N–D stretches of the dimethylammonium ion, deuterated, with 3 quanta

In the dimethylammonium ion (SMILES C[NH2+]C), take 2 N–D bonds that share their N atom (with D in place of H), namely those of the ND₂ group, and no other motion. With Δrᵢ a bond's extension and Morse parameters a = 2.15 Å⁻¹, let xᵢ = aᵢΔrᵢ ∈ ℝ, pᵢ = −i∂/∂xᵢ and yᵢ = 1 − exp(−xᵢ). Masses, angles and B3LYP/def2-SVP force constants, rounded, give in cm⁻¹

H = 44.3(p₁² + p₂²) − 2.88p₁p₂ + 35800(y₁² + y₂²) + 470y₁y₂.

With eigenvalues E₀ ≤ E₁ ≤ … counted by multiplicity, enclose the cluster E₆ to E₉, in which the bonds share 3 quanta. All claims are about this model, not about experiment.

Bounds, including derived ones and the highest Ritz value, are rounded outwards (lower ones down, upper ones up), and the fraction paid for each cross term is rounded up. Percentages come from the printed numbers.

Uncoupled, the Morse levels are 2518.682(v + ½) − 44.3(v + ½)². In products of those states the cluster's diagonal energies are 9522.0 for |30⟩, |03⟩; 9700.4 for |21⟩, |12⟩. Moving one quantum gives elements such as ⟨30|H|21⟩ = −50.6 and ⟨21|H|12⟩ = −58.5; for harmonic bonds 1 and 2 with a single quantum it would be −1.44·28.43 + 235/28.43 = −32.7, where 28.43 is √(35800/44.3). The eigenvalues of this block are the usual local-mode estimate, and are not bounds.

To count levels, pay for each cross term out of its two squares (2|ab| ≤ a² + b²). That leaves 0.967 of the pᵢ² terms and 0.993 of the yᵢ² terms, so H is at least a sum of Morse oscillators with levels 2468.091(v + ½) − 42.8381(v + ½)². It gives E₆ ≥ 9336.8, which is 164 too low. But it has just 10 states with at most 3 quanta, and the lowest of the others, |04⟩, proves E₁₀ ≥ 11462.2.

That is 1693 above the highest Ritz value in those 10 products, 9769.35, so Temple's inequality, with that Ritz vector's variance, gives E₉ ≥ 9762.21. For the other levels it would divide by spacings inside the cluster. Lehmann's method needs only the outer gap: if (H − λ)(H − 11462.2) is negative on a j-dimensional space, then E_(10−j) > λ. The table gives the distance between Lehmann's and Ritz's bounds before rounding (but with their floating-point margins), for three levels and for the widest in the cluster, which is also given relative to the cluster's spread of 266.

quanta in the basis | functions | E₀ | E₆ | E₉ | widest | widest/spread | time
≤ 3 | 10 | 0.0011 | 4.7 | 7.1 | 7.2 | 2.7% | 20 ms
≤ 5 | 21 | 7.4×10⁻⁶ | 0.78 | 0.40 | 0.98 | 0.37% | 20 ms
≤ 7 | 36 | 2.2×10⁻⁷ | 0.0095 | 0.0071 | 0.0098 | 0.0037% | 30 ms
≤ 9 | 55 | 1.2×10⁻⁷ | 0.00019 | 0.00018 | 0.00023 | 8.6×10⁻⁵% | 40 ms

The best enclosures are 2496.20717 ≤ E₀ ≤ 2496.20718 and the following. The last column is the Ritz state's weight on products with all quanta in one bond, uncertified.

level | enclosure | block's eigenvalue | which is | weight
E₆ | [9500.45669, 9500.45688] | 9502.24 | too high | 0.88
E₇ | [9510.59347, 9510.59371] | 9512.41 | too high | 0.96
E₈ | [9659.59869, 9659.59893] | 9661.56 | too high | 0.12
E₉ | [9766.73096, 9766.73115] | 9768.51 | too high | 0.04

The same calculation encloses the lower clusters. The lowest 2 levels of a cluster span [61.935, 61.936] with 1 quantum, [32.264, 32.265] with 2 and [10.136, 10.138] with 3. So for these N–D bonds the span provably shrinks from 1 to 3 quanta.

Gaps and ratios use the printed bounds unless stated. Intermediate decimals and uncertified values are each rounded from full precision.